A four-state model of the quadrupole moment Θ_xx of cis-diphosphene, bounded by hand

cis-Diphosphene, HPPH, is a chain H–P–P–H with dihedral angle τ (0° is cis), with its middle bond along z, lying in the yz plane when planar. It has P–H = 1.43 Å, P–P = 2.05 Å, ∠HPP = 100° and τ = 0°. Take the Coulomb Hamiltonian Ĥ of 8 electrons (24 more are frozen) in 8 orbitals: 6a₁² 6b₂² 7a₁² 2b₁² of Hartree–Fock (RHF) in cc-pVDZ, and the 4 virtual combinations closest to the STO-3G space. A is the quadrupole moment Θ_xx, ½Σq(3x² − r²) over all charges q, about the centre of nuclear charge (in ea₀²).

Keep only the RHF determinant Φ and the normalized parts 2b₁² → 2a₂² of ĤΦ, 6a₁ → 8a₁ of AΦ and 7a₁ 2b₁ → 2a₂ 7b₂ of ĤΦ. In that order, rounding defines a finite model. With rows separated by semicolons, the energy above Φ's, in 0.01 Eh, is
H = [0, 10, 0, 11; 10, 44, 0, 10; 0, 0, 70, 0; 11, 10, 0, 84],
and A = 0.108 + 0.1B, with
B = [0, 0, 24, 0; 0, 41, 0, 0; 24, 0, 11, 0; 0, 0, 0, 5].
Enclose ⟨B⟩ in the lowest eigenvector ψ of H, whose eigenvalue is E₀. Bounds are rounded outwards.

The bounds on s² and 2sΔ, and the second proof's energy U, are rounded up before they are used. Widths and the percentage come from the printed numbers.

Without its first row and column, H has Gershgorin discs that start at 44 − 10 = 34, 70 and 84 − 10 = 74. By interlacing, its second eigenvalue is at least β = 34. The discs of B give −24 ≤ B ≤ 41. A trial vector with mean energy U and variance σ² is within an angle of ψ whose sine s obeys s² ≤ σ²/(σ² + (β − U)²). If B has mean b and variance Δ² in it, splitting ψ along and across it gives b − 2sΔ − s²(b + 24) ≤ ⟨B⟩ ≤ b + 2sΔ + s²(41 − b).

Φ itself has U = b = 0, σ² = 10² + 11² = 221 and Δ² = 24² = 576. So s² ≤ 221/(221 + 34²) ≈ 0.161, 2sΔ ≤ 19.3, and ⟨B⟩ lies in [−24, 26].

First-order perturbation theory gives (1, −10/44, 0/70, −11/84), and 20 times that rounds to v = (20, −5, 0, −3). Then v·v = 434, Hv = (−83, −50, 0, −82) and Bv = (0, −205, 480, −15), so U = −1164/434 ≈ −2.6820, σ² = 16113/434 − U² ≈ 29.933, b = 1070/434 ≈ 2.465 and Δ² = 272650/434 − b² ≈ 622.1. So s² ≤ 29.933/(29.933 + 36.682²) ≈ 0.0218, 2sΔ ≤ 7.37, and ⟨B⟩ lies in [−6, 11].

Correcting each entry but the first by its residual over H_ii − U gives (20, −5 + 63.4/46.7, 0/72.7, −3 + 90/86.7), and 5 times that rounds to v = (100, −18, 0, −10). Then v·v = 10424, Hv = (−290, 108, 0, 80) and Bv = (0, −738, 2400, −50), so U = −31744/10424 ≈ −3.045280, σ² = 102164/10424 − U² ≈ 0.52711, b = 13784/10424 ≈ 1.322 and Δ² = 6307144/10424 − b² ≈ 603.3. So s² ≤ 0.52711/(0.52711 + 37.045²) ≈ 0.000384, 2sΔ ≤ 0.963, and ⟨B⟩ lies in [0.3, 2.4].

A second proof needs no gap. If H + λB − L is positive, its mean in ψ gives λ⟨B⟩ ≥ L − E₀ ≥ L − U, with U = −3.0452 from the last v. Each L is just under the lowest eigenvalue of H + λB, found numerically, at the best of 12 round λ of each sign. For λ = 0.02 and L = −3.0268 that matrix is [3.0268, 10, 0.48, 11; 10, 47.8468, 0, 10; 0.48, 0, 73.2468, 0; 11, 10, 0, 87.1268]. Eliminating from the last row up, exactly but shown rounded, leaves [1.63802, 8.73747, 0.48; 8.73747, 46.69905, 0; 0.48, 0, 73.2468], then [1.63487, 8.73747; 8.73747, 46.69905], and finally 1.63487 − 8.73747²/46.69905 ≈ 8×10⁻⁵. All pivots are positive, so ⟨B⟩ ≥ (−3.0268 + 3.0452)/0.02 = 0.92.

For λ = −0.02 and L = −3.0856 that matrix is [3.0856, 10, −0.48, 11; 10, 46.2656, 0, 10; −0.48, 0, 72.8656, 0; 11, 10, 0, 86.9856]. Eliminating from the last row up, exactly but shown rounded, leaves [1.69457, 8.73542, −0.48; 8.73542, 45.11598, 0; −0.48, 0, 72.8656], then [1.6914, 8.73542; 8.73542, 45.11598], and finally 1.6914 − 8.73542²/45.11598 ≈ 4×10⁻⁵. All pivots are positive, so ⟨B⟩ ≤ (−3.0856 + 3.0452)/(−0.02) = 2.02.

The second proof's interval is 1.9 times narrower than the first proof's best. Together they put ⟨B⟩ in [0.92, 2.02], and this model's ⟨A⟩ in [0.2, 0.31] ea₀². Diagonalization (uncertified) gives E₀ = −3.0527, a second eigenvalue of 42.8 against β = 34, and ⟨B⟩ = 1.470, of whose size the width is 75%. With all ¹A₁ states of these orbitals, ⟨A⟩ would be 0.26; the bounds cover neither the truncation nor the rounding.